Exact dimer ground states of a spin-(1, 1, ½, ½, ½) chain with two dimers and a lone spin per cell

Each cell n ∈ ℤ has spins aₙ, bₙ, cₙ, dₙ and fₙ of lengths 1, 1, ½, ½ and ½ (ħ = 1), in that order. With Tₙ = aₙ + bₙ and Uₙ = cₙ + dₙ,

H = D + λV, D = Σₙ [0.5 Tₙ² + Uₙ²], V = Σₙ [fₙ·Tₙ₊₁ + cₙ·Tₙ + dₙ·Tₙ + aₙ·Uₙ + bₙ₊₁·Uₙ].

Singlets on these dimers have energy 0. Bracket the range −λ₋ ≤ λ ≤ λ₊ in which no state is lower.

Bounds are rounded outwards (lower ones down, upper ones up). Percentages come from the printed bounds.

If C is a spin, or a sum of spins, outside a dimer of total spin T, and has length at most ℓ, then −r T²/2 ≤ C·T ≤ ℓ T²/2, with r = 1 for ℓ = ½ and ℓ + 1 otherwise, the triplet being the worst case. H ≥ 0 as long as each dimer's term in D pays for its terms in λV.

For λ > 0, the terms of V, grouped by dimer, obey (fₙ₋₁ + cₙ + dₙ)·Tₙ ≥ −(5/2) Tₙ²/2 and (aₙ + bₙ₊₁)·Uₙ ≥ −3 Uₙ²/2, so λ₊ ≥ 2/5. H is also the sum of the translates of

0.5 T₂² + 0.375 U₁² + 0.625 U₂² + λ[f₁·T₂ + c₂·T₂ + d₂·T₂ + a₂·U₂ + b₂·U₁],

which on c₁…d₂ first turns negative at |λ| = 0.5955 for total spin ½, 0.6794 for 3/2, 1.3177 for 5/2 and 30.6711 for 7/2 (and no sooner for any other), so λ₊ ≥ 0.595.

Any state with ⟨λV⟩ < 0 wins once |λ| > ⟨D⟩/|⟨V⟩|. Trial states that gained little or nothing are left out. As a product state that repeats every cell, couple a₁ with c₁ + d₁ (spin 1) to a singlet, so that, for example, ⟨a₁·c₁⟩ = −1; couple b₂ with f₁ to total spin ½, pointing up, so that ⟨f₁·b₂⟩ = −1, ⟨bᶻ₂⟩ = 2/3 and ⟨fᶻ₁⟩ = −1/6. Per cell this has ⟨D⟩ = 4 and ⟨V⟩ = −5, so λ₊ ≤ 4/5. The best state of a finite run, with singlets and unpolarized lone spins elsewhere, gives λ₊ ≤ 0.7692 on f₁…d₂ (total spin ½), 0.7637 on a₁…b₂ (½) and 0.6475 on f₁…b₃ (0). Sharing each term among its copies in a cluster, equally or optimally, gives these lower bounds on λ₊:

best cluster tried of each length | equal shares | optimized | short of 0.6475 by | time
c₁…d₂ | 0.538 | 0.595 | 8.1% | 0.04 s
f₁…b₃ | 0.574 | 0.599 | 7.5% | 0.1 s
a₁…d₂ | 0.4999 | 0.630 | 2.7% | 0.7 s
c₁…b₃ | 0.416 | 0.636 | 1.8% | 2 s

So 0.636 ≤ λ₊ ≤ 0.6475. The lower bound comes from the row c₁…b₃, and the upper from the finite run f₁…b₃, by separate certificates that are not printed.

For λ < 0, the terms of −V, grouped by dimer, obey −(fₙ₋₁ + cₙ + dₙ)·Tₙ ≥ −(3/2) Tₙ²/2 and −(aₙ + bₙ₊₁)·Uₙ ≥ −2 Uₙ²/2, so λ₋ ≥ 2/3. H is also the sum of the translates of

0.5 T₂² + 0.375 U₁² + 0.625 U₂² + λ[f₁·T₂ + c₂·T₂ + d₂·T₂ + a₂·U₂ + b₂·U₁],

which on c₁…d₂ first turns negative at |λ| = 0.9867 for total spin 3/2, 1.0258 for 5/2, 0.9692 for 7/2 and 1.0000 for 9/2 (and no sooner for any other), so λ₋ ≥ 0.969.

As a product state that repeats every cell, point a₁, b₁, c₁, d₁, f₁ up. Per cell this has ⟨D⟩ = 5 and ⟨V⟩ = 5, so λ₋ ≤ 1. Matrix-product states of bond dimension χ give λ₋ ≤ 3.7804/3.8487 ≤ 0.9823 (χ = 8). Clusters give these lower bounds on λ₋:

best cluster tried of each length | equal shares | optimized | short of 0.9823 by | time
c₁…d₂ | 0.9279 | 0.969 | 1.4% | 0.04 s
c₁…f₂ | 0.9279 | 0.969 | 1.4% | 0.07 s
a₁…d₂ | 0.867 | 0.9753 | 0.71% | 0.6 s
f₁…d₃ | 0.812 | 0.9761 | 0.63% | 4 s

So 0.9761 ≤ λ₋ ≤ 0.9823. The lower bound comes from the row f₁…d₃, and the upper from the state with χ = 8, by separate certificates that are not printed.